Free energy of the Ising ferromagnet on the king's-move lattice

The infinite king's-move lattice has a site at each integer (x,y). Bonds join sites that differ by (1,0), (0,1), (1,−1) or (1,1). Each site has a spin + or −, and δᵢⱼ is 1 for equal spins and 0 otherwise. The Boltzmann weight has a factor (3/2)^δᵢⱼ for each bond. Up to a shift of the energy's zero, that is H = −ΣJσᵢσⱼ with βJ = 0.203. Bound κ = lim Z^(1/N), where Z sums these weights on a rectangle of N sites with free boundaries. The free energy per site is −kT ln κ.

Bounds are rounded outwards (lower ones down, upper ones up), and the gaps between them come from the printed numbers.

Let λₙ and μₙ be the growth factors of Z per row on an open strip and on a cylinder, with rows of n sites. Building Z column by column instead uses a matrix S that is symmetric, because the weights are mirror symmetric. Rayleigh's principle for S, with half of a strip as trial vector, gives κ^(n−m) ≥ λₙ/λₘ for odd m < n, and tr Sⁿ gives κⁿ ≤ μₙ for even n (Calkin–Wilf).

Each growth factor is the top eigenvalue of a transfer matrix T. Rows equivalent under spatial symmetry or exchanging + with − form one class. Entry (i, j) sums the weights of all rows of class j that can follow one of class i.

Strip of 1, on + alone: λ₁ = 5/2.
Strip of 2, on ++, +−: 32T = [291 144; 216 144], so λ₂ = (435 + 15√649)/64 ≈ 12.768.
Cylinder of 2, joined both ways round, on ++, +−: 256T = [7137 1728; 3888 1872], so μ₂ = (9009 + 81√8321)/512 ≈ 32.027.
Strip of 3, on +++, ++−, +−+: 512T = [20835 15120 4320; 11340 14040 4320; 9720 12960 4320] maps (43, 30, 27) to (1466145, 1025460, 923400), so 1466145/43 ≤ 512λ₃ ≤ 923400/27. Numerically, λ₃ ≈ 66.674.
Cylinder of 3, on +++, ++−: 4096T = [545265 272160; 204120 233280] maps (58, 27) to (38973690, 18137520), so 18137520/27 ≤ 4096μ₃ ≤ 38973690/58. Numerically, μ₃ ≈ 164.04.

Each eigenvalue lies between a Rayleigh quotient and the largest ratio (Tv)ᵢ/vᵢ of a positive vector (Collatz–Wielandt), and what follows uses those enclosures unrounded, or the exact values. The table skips some odd n, takes the best m, and gives the least gap so far in ln κ over the estimated entropy, Δ ≈ 0.29 per site.
n | m | κ ≥ | κ ≤ | gap/Δ | time
2 | 1 | 5.1070 | 5.6593 | 35% | <0.01 s
3 | 1 | 5.1642 | – | 32% | <0.01 s
4 | 3 | 5.2639 | 5.4100 | 9.4% | <0.01 s
5 | 3 | 5.2739 | – | 8.8% | <0.01 s
6 | 5 | 5.2955 | 5.3646 | 4.5% | <0.01 s
8 | 7 | 5.3082 | 5.3493 | 2.7% | <0.01 s
10 | 9 | 5.3151 | 5.3427 | 1.8% | 0.01 s
12 | 11 | 5.3195 | 5.3393 | 1.3% | 0.03 s
14 | 13 | 5.3226 | 5.3375 | 0.96% | 0.2 s
16 | 15 | 5.3249 | 5.3364 | 0.74% | 0.6 s

The trial vector may also weight the states +, − along each side of the strip: (2, 5) lifts √(λ₃/λ₁) from 5.1642 to 5.3301, and (1, 2) lifts √(λ₅/λ₃) from 5.2739 to 5.3336.

Altogether 5.3336 ≤ κ ≤ 5.3364, so 1.67402 ≤ ln κ ≤ 1.67456. With all weights raised to the powers 1 ∓ 0.2, μ₁₆ gives κ ≤ 4.1659 and κ ≤ 7.1736. As ln κ is convex in that power, chords to κ ≥ 5.3336 bound its slope, the mean log weight per site: 1.23 ≤ ⟨ln w⟩ ≤ 1.49. So the entropy has 0.18 ≤ ln κ − ⟨ln w⟩ ≤ 0.45.